Ising dimerized zigzag chain, with J₁, J₂, J₃, J₄, J₅ and h

Each cell of an infinite dimerized zigzag chain has spins a and b, each ±1. A prime marks a spin of the previous cell, and a double prime one of the cell before that. The energy is the sum over cells of w = J₁ab + J₂ab′ + J₃(aa′ + bb′) + J₄ab″ + J₅(aa″ + bb″) − h(a + b). Bound the least energy per cell, E₀, over all sequences, for (J₁, J₂, J₃, J₄, J₅, h) = (2, 4, 2, 3, 1, 9), (2, 1, 1, 1, 2, 3) and (1, 2, −1, 2, 2, 4).

Write a cell (a, b) as U = ++, X = +−, Y = −+ or D = −−. A sequence is a walk v → v′ on 16 states, the last two cells, and w(x) is the cost of appending x. For any function u, u(v′) − u(v) telescopes, so E₀ ≥ min [w + u(v′) − u(v)] over all steps. Any cycle's mean cost is an upper bound, and the best u reaches the minimum mean cycle.

For (2, 4, 2, 3, 1, 9), no step is cheaper than appending U to DD, so E₀ ≥ 2 − 4 − 4 − 3 − 2 − 18 = −29. Let fₖ(v) = min [w + fₖ₋₁(v′)], with f₀ = 0, be the least cost of k steps from v.

v | w(U) | w(X) | w(Y) | w(D) | f₁ | f₂ | f₃ | f₄
UU | −3 | 5 | −9 | 7 | −9 | −16 | −25 | −36
UX | −15 | 1 | −5 | 19 | −15 | −26 | −35 | −42
UY | −7 | 1 | −5 | 11 | −7 | −16 | −27 | −36
UD | −19 | −3 | −1 | 23 | −19 | −32 | −41 | −48
XU | −11 | 1 | −5 | 15 | −11 | −20 | −27 | −36
XX | −23 | −3 | −1 | 27 | −23 | −34 | −43 | −50
XY | −15 | −3 | −1 | 19 | −15 | −22 | −31 | −40
XD | −27 | −7 | 3 | 31 | −27 | −40 | −49 | −56
YU | −5 | 3 | −7 | 9 | −7 | −14 | −23 | −34
YX | −17 | −1 | −3 | 21 | −17 | −28 | −37 | −44
YY | −9 | −1 | −3 | 13 | −9 | −18 | −29 | −38
YD | −21 | −5 | 1 | 25 | −21 | −34 | −43 | −50
DU | −13 | −1 | −3 | 17 | −13 | −22 | −29 | −38
DX | −25 | −5 | 1 | 29 | −25 | −36 | −45 | −52
DY | −17 | −5 | 1 | 21 | −17 | −24 | −33 | −42
DD | −29 | −9 | 5 | 33 | −29 | −42 | −51 | −58

Cutting the walk into free pieces of k steps gives E₀ ≥ min fₖ/k = −29, −21, −17, −29/2. Karp's algorithm finds the cycle (UUYX), which gives E₀ ≤ −9, leaving gaps of 48%, 29%, 19%, 13%. Gaps are relative to the full range of the energy per cell, from the minimum to the maximum mean cycle, 42. Take u = min [fₖ + 9k] over k = 0 to 4. Then no excess Δ = w + u(v′) − u(v) + 9 is negative:

v | u | Δ(U) | Δ(X) | Δ(Y) | Δ(D)
UU | 0 | 6 | 6 | 0 | 2
UX | −8 | 0 | 2 | 6 | 14
UY | 0 | 2 | 0 | 2 | 4
UD | −14 | 0 | 2 | 14 | 22
XU | −2 | 0 | 4 | 6 | 12
XX | −16 | 0 | 6 | 18 | 30
XY | −6 | 0 | 2 | 12 | 18
XD | −22 | 0 | 6 | 26 | 38
YU | 0 | 4 | 4 | 2 | 4
YX | −10 | 0 | 2 | 10 | 18
YY | −2 | 2 | 0 | 6 | 8
YD | −16 | 0 | 2 | 18 | 26
DU | −4 | 0 | 4 | 10 | 16
DX | −18 | 0 | 6 | 22 | 34
DY | −8 | 0 | 2 | 16 | 22
DD | −24 | 0 | 6 | 30 | 42

Δ vanishes along YX → XU → UU → UY → YX, which repeats (UUYX), so E₀ = −h = −9. No other cycle ties. A cheapest fault, …(UUYX) UUYYX (UUYX)…, pays 2 on UY → YY. Now vary h ≥ 0 alone. As E₀ is concave, certificates at the crossings and limits (not shown) prove the whole table.

a ground state | E₀ | range
(UYDX) | −6 | 0 ≤ h ≤ 9/2
(UUYDX) | (−21 − 2h)/5 | 9/2 ≤ h ≤ 7
(UUYX) | −h | 7 ≤ h ≤ 15
(U) | 15 − 2h | h ≥ 15

For (2, 1, 1, 1, 2, 3), no step is cheaper than appending U to DD, so E₀ ≥ 2 − 1 − 2 − 1 − 4 − 6 = −12.

v | w(U) | w(X) | w(Y) | w(D) | f₁ | f₂ | f₃ | f₄ | f₅
UU | 4 | 0 | −4 | 0 | −4 | −6 | −12 | −18 | −24
UX | 0 | 0 | −4 | 4 | −4 | −8 | −14 | −18 | −24
UY | 2 | −2 | −2 | 2 | −2 | −8 | −14 | −20 | −24
UD | −2 | −2 | −2 | 6 | −2 | −12 | −18 | −20 | −26
XU | −2 | 2 | −6 | 6 | −6 | −8 | −14 | −20 | −26
XX | −6 | 2 | −6 | 10 | −6 | −12 | −16 | −20 | −26
XY | −4 | 0 | −4 | 8 | −4 | −10 | −14 | −20 | −26
XD | −8 | 0 | −4 | 12 | −8 | −14 | −18 | −20 | −26
YU | 0 | −4 | 0 | 4 | −4 | −8 | −12 | −18 | −22
YX | −4 | −4 | 0 | 8 | −4 | −10 | −16 | −20 | −24
YY | −2 | −6 | 2 | 6 | −6 | −10 | −16 | −22 | −26
YD | −6 | −6 | 2 | 10 | −6 | −16 | −22 | −24 | −30
DU | −6 | −2 | −2 | 10 | −6 | −10 | −12 | −18 | −24
DX | −10 | −2 | −2 | 14 | −10 | −16 | −18 | −24 | −30
DY | −8 | −4 | 0 | 12 | −8 | −12 | −16 | −20 | −26
DD | −12 | −4 | 0 | 16 | −12 | −18 | −22 | −24 | −30

So E₀ ≥ min fₖ/k = −12, −9, −22/3, −6, −6. Karp's algorithm finds the cycle (UYDX), which gives E₀ ≤ −5, leaving gaps of 33%, 19%, 11%, 4.8%, 4.8%. Gaps are relative to the full range, 21. Take u = min [fₖ + 5k] over k = 0 to 5. Then no excess Δ = w + u(v′) − u(v) + 5 is negative:

v | u | Δ(U) | Δ(X) | Δ(Y) | Δ(D)
UU | 0 | 9 | 5 | 1 | 2
UX | 0 | 4 | 3 | 0 | 5
UY | 0 | 7 | 2 | 1 | 0
UD | −3 | 5 | 0 | 3 | 6
XU | −1 | 4 | 8 | 0 | 9
XX | −2 | 0 | 7 | 0 | 13
XY | −1 | 2 | 5 | 0 | 7
XD | −4 | 0 | 3 | 2 | 13
YU | 0 | 5 | 1 | 5 | 6
YX | −1 | 1 | 0 | 5 | 10
YY | −2 | 5 | 0 | 7 | 6
YD | −7 | 5 | 0 | 11 | 14
DU | −1 | 0 | 4 | 4 | 13
DX | −6 | 0 | 7 | 8 | 21
DY | −3 | 0 | 3 | 6 | 13
DD | −8 | 0 | 3 | 10 | 21

Δ vanishes along DX → XU → UY → YD → DX, which repeats (UYDX), so E₀ = −J₂ − 2J₅ = −5. The only other such cycle, (XXYY), shares no state with it, so there is no residual entropy. Now vary J₃ alone.

a ground state | E₀ | range
(X) | 2J₃ | J₃ ≤ −7/2
(UUYYXX) | (2J₃ − 14)/3 | −7/2 ≤ J₃ ≤ −2
(UYYXX) | (2J₃ − 26)/5 | −2 ≤ J₃ ≤ 1/2
(UYDX) | −5 | 1/2 ≤ J₃ ≤ 5/2
(UXY) | (−10 − 2J₃)/3 | 5/2 ≤ J₃ ≤ 4
(XY) | 2 − 2J₃ | J₃ ≥ 4

For (1, 2, −1, 2, 2, 4), no step is cheaper than appending U to DX, so E₀ ≥ 1 − 2 − 2 − 4 − 8 = −15.

v | w(U) | w(X) | w(Y) | w(D) | f₁ | f₂ | f₃ | f₄
UU | −1 | 3 | −5 | 3 | −5 | −12 | −15 | −24
UX | −3 | −3 | 1 | 5 | −3 | −14 | −23 | −28
UY | 1 | 5 | −7 | 1 | −7 | −10 | −19 | −28
UD | −1 | −1 | −1 | 3 | −1 | −16 | −25 | −30
XU | −9 | 3 | −5 | 11 | −9 | −14 | −21 | −24
XX | −11 | −3 | 1 | 13 | −11 | −20 | −25 | −32
XY | −7 | 5 | −7 | 9 | −7 | −12 | −17 | −24
XD | −9 | −1 | −1 | 11 | −9 | −22 | −27 | −34
YU | −5 | −1 | −1 | 7 | −5 | −10 | −17 | −24
YX | −7 | −7 | 5 | 9 | −7 | −18 | −27 | −32
YY | −3 | 1 | −3 | 5 | −3 | −8 | −17 | −26
YD | −5 | −5 | 3 | 7 | −5 | −20 | −29 | −34
DU | −13 | −1 | −1 | 15 | −13 | −18 | −25 | −28
DX | −15 | −7 | 5 | 17 | −15 | −24 | −29 | −36
DY | −11 | 1 | −3 | 13 | −11 | −16 | −21 | −28
DD | −13 | −5 | 3 | 15 | −13 | −26 | −31 | −38

So E₀ ≥ min fₖ/k = −15, −13, −31/3, −19/2. Karp's algorithm finds the cycle (UUYDX), which gives E₀ ≤ −33/5, leaving gaps of 39%, 30%, 17%, 13%. Gaps are relative to the full range, 108/5. Take u = min [fₖ + (33/5)k] over k = 0 to 4. Then no excess Δ = w + u(v′) − u(v) + 33/5 is negative:

v | u | Δ(U) | Δ(X) | Δ(Y) | Δ(D)
UU | 0 | 28/5 | 32/5 | 0 | 22/5
UX | −16/5 | 22/5 | 0 | 52/5 | 6
UY | −8/5 | 46/5 | 6 | 6/5 | 0
UD | −26/5 | 22/5 | 0 | 32/5 | 2
XU | −12/5 | 0 | 44/5 | 12/5 | 74/5
XX | −34/5 | 0 | 18/5 | 14 | 88/5
XY | −2/5 | 0 | 24/5 | 0 | 34/5
XD | −44/5 | 0 | 18/5 | 10 | 68/5
YU | 0 | 8/5 | 12/5 | 4 | 42/5
YX | −36/5 | 22/5 | 0 | 92/5 | 14
YY | 0 | 18/5 | 2/5 | 18/5 | 12/5
YD | −46/5 | 22/5 | 0 | 72/5 | 10
DU | −32/5 | 0 | 44/5 | 52/5 | 114/5
DX | −54/5 | 0 | 18/5 | 22 | 128/5
DY | −22/5 | 0 | 24/5 | 8 | 74/5
DD | −64/5 | 0 | 18/5 | 18 | 108/5

Δ vanishes along DX → XU → UU → UY → YD → DX, which repeats (UUYDX), so E₀ = (J₁ − 3J₂ + 2J₃ − 3J₄ − 6J₅ − 2h)/5 = −33/5. No other cycle ties. A cheapest fault, …(UUYDX) UUYYXXUUYDX (UUYDX)…, pays 6/5 on UY → YY and 2/5 on YY → YX, or 8/5 in all. Now vary J₃ alone.

a ground state | E₀ | range
(X) | 2J₃ − 1 | J₃ ≤ −7/2
(UUYYXX) | (2J₃ − 17)/3 | −7/2 ≤ J₃ ≤ −2
(UUYDX) | (2J₃ − 31)/5 | −2 ≤ J₃ ≤ 1/2
(UYDX) | −6 | 1/2 ≤ J₃ ≤ 5/2
(UUD) | (−13 − 2J₃)/3 | 5/2 ≤ J₃ ≤ 11/2
(XY) | 3 − 2J₃ | J₃ ≥ 11/2